Temple and Schur bounds for Mn₃Fe as a cubane

Sites 1, 2, 4 are Mn²⁺ (s = 5/2); site 3 is Fe³⁺ (s = 5/2). H = Σ J Sᵢ·Sⱼ over 6 bonds (model values, cm⁻¹):
J = 10 on 1–3
J = 9 on 2–3
J = 4 on 3–4
J = 2 on 1–2, 1–4, 2–4
Bound E(S), the lowest energy of total spin S, and find the ground state's spin.

Bounds are rounded outwards (lower ones down, upper ones up), and the squared elements w and the terms of Schur's sum are rounded up. Errors and differences come from the printed numbers.

With S(…) summing spins, H is H₀ = 2 S₁·S₂ + 9 S(1,2)·S₃ + 2 S(1,2,3)·S₄ plus V = S₁·S₃ + 2 S₃·S₄. If S(1,2) and S(1,2,3) have spins a and b, H₀ has Kambe's levels ε = −3.5 a(a+1) + 3.5 b(b+1) + S(S+1) − 65.625. Piece by piece,
  S₃·S(1,4) ≥ −(5/2)×(5 + 1) = −15
  S₃·S₄ ≥ −(5/2)×(5/2 + 1) = −8.75
Pairs in several pieces get their full J: 2×1 = 2 on 3–4. So V ≥ −15 − 8.75 = −23.75.

By Weyl, a sector's nth level is at least its nth ε − 23.75; ρ is this bound for n = 2. Its first Kambe state has ⟨H⟩ = η ≥ E, where each bond of V adds J × projection factors × the dot product of the groups it joins. V's squared elements w to other states follow from 6j symbols, and only nonzero ones are listed. Temple gives E ≥ η − Σw/(ρ − η) if η < ρ. The Schur complement gives E ≥ L if L < ρ and Σ w/(ε − 23.75 − L) ≤ η − L.

S = 0, 6 multiplets: (a, b) = (5, 5/2) at ε = −140, (4, 5/2) at −105, (3, 5/2) at −77, (2, 5/2) at −56, …
  η = −140 + 1×(1/2)×(−15) + 2×(−5/7)×(−35/4) = −135, and ρ = −128.75.
  To (4, 5/2) at −105: w < 1.91
  Temple: E ≥ −135 − 1.91/6.25 ≥ −135.3056.
  Schur: L = −135.292 works, as 1.91/6.542 ≤ 0.29196 ≤ 0.292.

S = 1, 15 multiplets: (a, b) = (5, 5/2) at ε = −138, (4, 3/2) at −120.5, (5, 7/2) at −113.5, (4, 5/2) at −103, …
  η = −138 + 1×(1/2)×(−15) + 2×(−5/7)×(−31/4) = −941/7, between −134.42858 and −134.42857, and ρ = −144.25.
  To (5, 7/2) at −113.5: w = 2²×150/49 < 12.25
  To (4, 5/2) at −103: w < 1.91
  Temple fails, as η ≥ ρ.
  Schur: L = −144.2501 works, as 12.25/7.0001 + 1.91/17.5001 ≤ 1.74998 + 0.10915 = 1.85913 ≤ 9.82152. Only L < ρ stops L from rising, although V doesn't couple the first state to the second.

S = 2, 21 multiplets: (a, b) = (5, 5/2) at ε = −134, (4, 3/2) at −116.5, (5, 7/2) at −109.5, (3, 1/2) at −99, …
  η = −134 + 1×(1/2)×(−15) + 2×(−5/7)×(−23/4) = −933/7, between −133.28572 and −133.28571, and ρ = −140.25.
  To (5, 7/2) at −109.5: w = 2²×405/49 < 33.07
  To (4, 5/2) at −99: w < 1.91
  Temple fails, as η ≥ ρ.
  Schur: L = −140.2501 works, as 33.07/7.0001 + 1.91/17.5001 ≤ 4.72422 + 0.10915 = 4.83337 ≤ 6.96438. Only L < ρ stops L from rising, although V doesn't couple the first state to the second.

S = 3, 24 multiplets: (a, b) = (5, 5/2) at ε = −128, (4, 3/2) at −110.5, (5, 7/2) at −103.5, (3, 1/2) at −93, …
  η = −128 + 1×(1/2)×(−15) + 2×(−5/7)×(−11/4) = −921/7, between −131.571429 and −131.571428, and ρ = −134.25.
  To (5, 7/2) at −103.5: w = 2²×675/49 < 55.103
  To (4, 5/2) at −93: w < 1.9098
  Temple fails, as η ≥ ρ.
  Schur: L = −137.2018 works, as 55.103/9.9518 + 1.9098/20.4518 ≤ 5.536989 + 0.093381 = 5.63037 ≤ 5.630371.

Diagonalization certifies −135.069594 ≤ E(0) ≤ −135.069593. Errors from that upper end, relative to η − E ≈ −135 + 135.069593 = 0.069593, with Schur and Ritz keeping the lowest Kambe states exactly:
  Weyl: ≥ −163.75 (41212%)
  Temple: ≥ −135.3056 (339%)
  1 state: ≥ −135.292 (320%), ≤ −135 (100%)
  2 states: ≥ −135.06974 (0.21%), ≤ −135.06926 (0.48%)
  3 states: ≥ −135.069594 (<0.01%), ≤ −135.069592 (<0.01%)

For other spins Weyl gives E(4) ≥ −143.75 from (5, 5/2), E(5) ≥ −133.75 from (5, 5/2), E(6) ≥ −97.25 from (5, 7/2), and no less for the rest. Schur improves that to E(4) ≥ −133.9447. That leaves S = 0, 1, 2 and 3 open. With every sector diagonalized, E(1) ≤ −135.12069 and any other spin has E ≥ −135.069594, so 1 is lowest, by at least 0.051096 cm⁻¹.